Keeping one direction of a positive remainder for a particle on the 4-sphere

(a) A particle on the unit 4-sphere has H = −∇² + V with V = 4 cos²θ + cos³θ (ħ²/2m = 1), where θ is the angle from a pole. E₀ is its lowest energy. Compare V with a solvable potential, then improve that bound by the Cauchy–Schwarz inequality.
(b) As in (a), with V = 4 cos²θ + 6 cos³θ.

Bounds are rounded outwards (lower ones down, upper ones up). Percentages come from the rounded numbers as printed.

(a) The ground state has no node, so work among functions of θ alone. Here ∇²ψ = ψ″ + 3ψ′ cot θ, with weight sin³θ. With c = cos θ ∈ [−1, 1], V = c³ + 4c².

Without V, H₀ has the levels n(n + 3), with φ = 1 at energy e₀ = 0 and a gap Δ = 4 above it. The remainder P = V is nonnegative,
  V = c³ + 4c² = c²(c + 4) ≥ 0
and dropping it gives E₀ ≥ 0.

Keep instead P ≥ |Pφ⟩⟨Pφ|/⟨P⟩ and H₀ ≥ e₀ + Δ(1 − |φ⟩⟨φ|). Their sum exceeds e₀ by at least the lower eigenvalue δ of a 2 × 2 matrix on the span of φ and Pφ, with trace Δ + ⟨P²⟩/⟨P⟩ and determinant Δ⟨P⟩. Averaging over the normalized measure, ⟨cⁿ⁺²⟩/⟨cⁿ⟩ = (n + 1)/(n + 5) and odd moments vanish, so ⟨c²⟩ = 1/5, ⟨c⁴⟩ = 3/35 and ⟨c⁶⟩ = 1/21. Then
  ⟨P⟩ = ⟨c³ + 4c²⟩ = 4/5
  ⟨P²⟩ = ⟨c⁶ + 8c⁵ + 16c⁴⟩ = 1/21 + 48/35 = 149/105
  trace = 4 + (149/105)/(4/5) = 485/84 and determinant = 16/5
so E₀ ≥ δ = 485/168 − √((485/168)² − 16/5) > 0.6210. From above, φ itself gives E₀ ≤ 4/5 = 0.8.

Take ψ = 1 − c²/3, so that ψ′ = (2c/3) sin θ. With the same moments,
  norm = ⟨c⁴/9 − 2c²/3 + 1⟩ = 1/105 − 2/15 + 1 = 92/105
  kinetic = ⟨−4c⁴/9 + 4c²/9⟩ = −4/105 + 4/45 = 16/315
  potential = ⟨c⁷/9 + 4c⁶/9 − 2c⁵/3 − 8c⁴/3 + c³ + 4c²⟩ = 4/189 − 8/35 + 4/5 = 16/27
and E₀ ≤ (16/315 + 16/27)/(92/105) = 152/207 < 0.7343.

So 0.6210 ≤ E₀ ≤ 0.7343, a gap of 16% of the zero-point energy. Numerically (uncertified) E₀ ≈ 0.72839. On the same scale the lower bounds 0.0000 and 0.6210 miss it by 100% and 15%, and the upper bounds 0.8000 and 0.7343 by 9.8% and 0.81%. The projection recovers 85% of what dropping P lost.

(b) With c = cos θ ∈ [−1, 1], V = 6c³ + 4c².

Without V, H₀ has the levels n(n + 3), with φ = 1 at energy e₀ = 0 and a gap Δ = 4 above it. The remainder P = V + 2 is nonnegative,
  V + 2 = 6c³ + 4c² + 2 = (c + 1)[6(c − 1/6)² + 11/6] ≥ 0
and dropping it gives E₀ ≥ −2.

Averaging over the normalized measure, ⟨cⁿ⁺²⟩/⟨cⁿ⟩ = (n + 1)/(n + 5) and odd moments vanish, so ⟨c²⟩ = 1/5, ⟨c⁴⟩ = 3/35 and ⟨c⁶⟩ = 1/21. Then
  ⟨P⟩ = ⟨6c³ + 4c² + 2⟩ = 4/5 + 2 = 14/5
  ⟨P²⟩ = ⟨36c⁶ + 48c⁵ + 16c⁴ + 24c³ + 16c² + 4⟩ = 12/7 + 48/35 + 16/5 + 4 = 72/7
  trace = 4 + (72/7)/(14/5) = 376/49 and determinant = 56/5
so E₀ ≥ −2 + δ = −2 + 188/49 − √((188/49)² − 56/5) > −0.040. From above, φ itself gives E₀ ≤ −2 + 14/5 = 4/5 = 0.8.

Take ψ = 1 − c/2 − c²/4, so that ψ′ = (c/2 + 1/2) sin θ. With the same moments,
  norm = ⟨c⁴/16 + c³/4 − c²/4 − c + 1⟩ = 3/560 − 1/20 + 1 = 107/112
  kinetic = ⟨−c⁴/4 − c³/2 + c/2 + 1/4⟩ = −3/140 + 1/4 = 8/35
  potential = ⟨3c⁷/8 + 7c⁶/4 − c⁵/2 − 7c⁴ + 2c³ + 4c²⟩ = 1/12 − 3/5 + 4/5 = 17/60
and E₀ ≤ (8/35 + 17/60)/(107/112) = 172/321 < 0.536.

So −0.040 ≤ E₀ ≤ 0.536, a gap of 23% of the zero-point energy (2.52). Numerically (uncertified) E₀ ≈ 0.5198. On the same scale the lower bounds −2.000 and −0.040 miss it by 100% and 22%, and the upper bounds 0.800 and 0.536 by 11% and 0.64%. The projection recovers 78% of what dropping P lost.